The mixture A₄B₃ in a three-dimensional trap, with Coulomb forces

Four bosons A of mass 2 and three bosons B of mass 3 move in ℝ³, each with p²/2m + ½mx² (ħ = ω = 1). A pair at distance r has V = 0.25/r for AA, V = 0.5/r for AB and V = 1/r for BB. E is the ground-state energy.

Bounds, including those on the pairs' levels, are rounded outwards (lower ones down, upper ones up). The gap and its percentage come from the printed numbers.

The total mass is 8 + 9 = 17. Post's identity makes H − 3/2 a sum of pair terms ½wp² + ½kr² + V, with k = mm′/17 and w = (m + m′)²/(17mm′). Bazley's projection certifies their levels.
pair | number | k | w | √(wk) | first order | level ≥
AA | 6 | 4/17 | 4/17 | 0.23529 | 0.3529 + 0.2821 | 0.6013
AB | 12 | 6/17 | 25/102 | 0.2941 | 0.4412 + 0.6180 | 0.9461
BB | 3 | 9/17 | 4/17 | 0.3529 | 0.5294 + 1.3820 | 1.5362
So E ≥ 1.5 + 6 × 0.6013 + 12 × 0.9461 + 3 × 1.5362 = 21.0696.

The internal kinetic energy of A₄ and B₃ can be reshared, since any normalized mix of pᵢ − P/N, pⱼ − P′/N′ and two species' relative momentum is conjugate to r, with P and P′ their total momenta. A share s from N bosons of total mass M gives like pairs w = 4s/M, and n unlike pairs √w = Σ√(s(N − 1)²/Mn) + √((M + M′)²/17MM′n). A gives 0.52 (was 8/17) to AA and 0.48 (was 9/17) to AB; B gives 0.51 (was 8/17) to AB and 0.49 (was 9/17) to BB (0.55 s to optimize).
pair | w, rounded down | √(wk) | first order | level ≥
AA | 0.52 × 1/2 ≥ 0.26000 | 0.2473 | 0.3710 + 0.2751 | 0.6152
AB | [√(0.48 × 3/32) + √(0.51 × 1/27) + √(17/864)]² ≥ 0.23994 | 0.2910 | 0.4365 + 0.6213 | 0.9428
BB | 0.49 × 4/9 ≥ 0.21777 | 0.3395 | 0.5093 + 1.4090 | 1.5232
Now E ≥ 1.5 + 6 × 0.6152 + 12 × 0.9428 + 3 × 1.5232 = 21.0744.

From above take exp(−½Σar²), with a = 0.18 for AA, 0.21 for AB and 0.2 for BB. A pair has ⟨r²⟩ = (3/2)R and ⟨1/r⟩ = 2/√(πR), where R is its resistance in a network of conductances a. Modes within A have stiffness 4 × 0.18 + 3 × 0.21 = 1.35 and within B have stiffness 4 × 0.21 + 3 × 0.2 = 1.44. Energies are rounded up.
pair | R | (3/4)a(1/m + 1/m′) | (3/4)kR | ⟨V⟩ | all such pairs
AA | 2/1.35 ≈ 1.4815 | 0.1350 | 0.2615 | 0.2318 | 3.7698
AB | (3/4)/1.35 + (2/3)/1.44 + 1/2.520 ≈ 1.4153 | 0.1313 | 0.3747 | 0.4743 | 11.7636
BB | 2/1.44 ≈ 1.3889 | 0.1000 | 0.5515 | 0.9575 | 4.8270
With the centre of mass, E ≤ 21.8604.

So 21.0744 ≤ E ≤ 21.8604. The gap 0.7860 is 7.9% of the trial state's Σ|⟨V⟩| = 9.95, and resharing gained little. Gaussians of the unrounded widths overshoot the reshared levels by totals of 0.0584 for AA, 0.4001 for AB and 0.3102 for BB, leaving 0.0173 for the trial state's extra kinetic energy and rounding.

Scaling every V gives:
V for AB | A's share to AB | Post | reshared | upper
0.1/r | 0.5 | 12.999 | 13.003 | 13.054
2/r | 0.51 | 41.790 | 41.791 | 46.325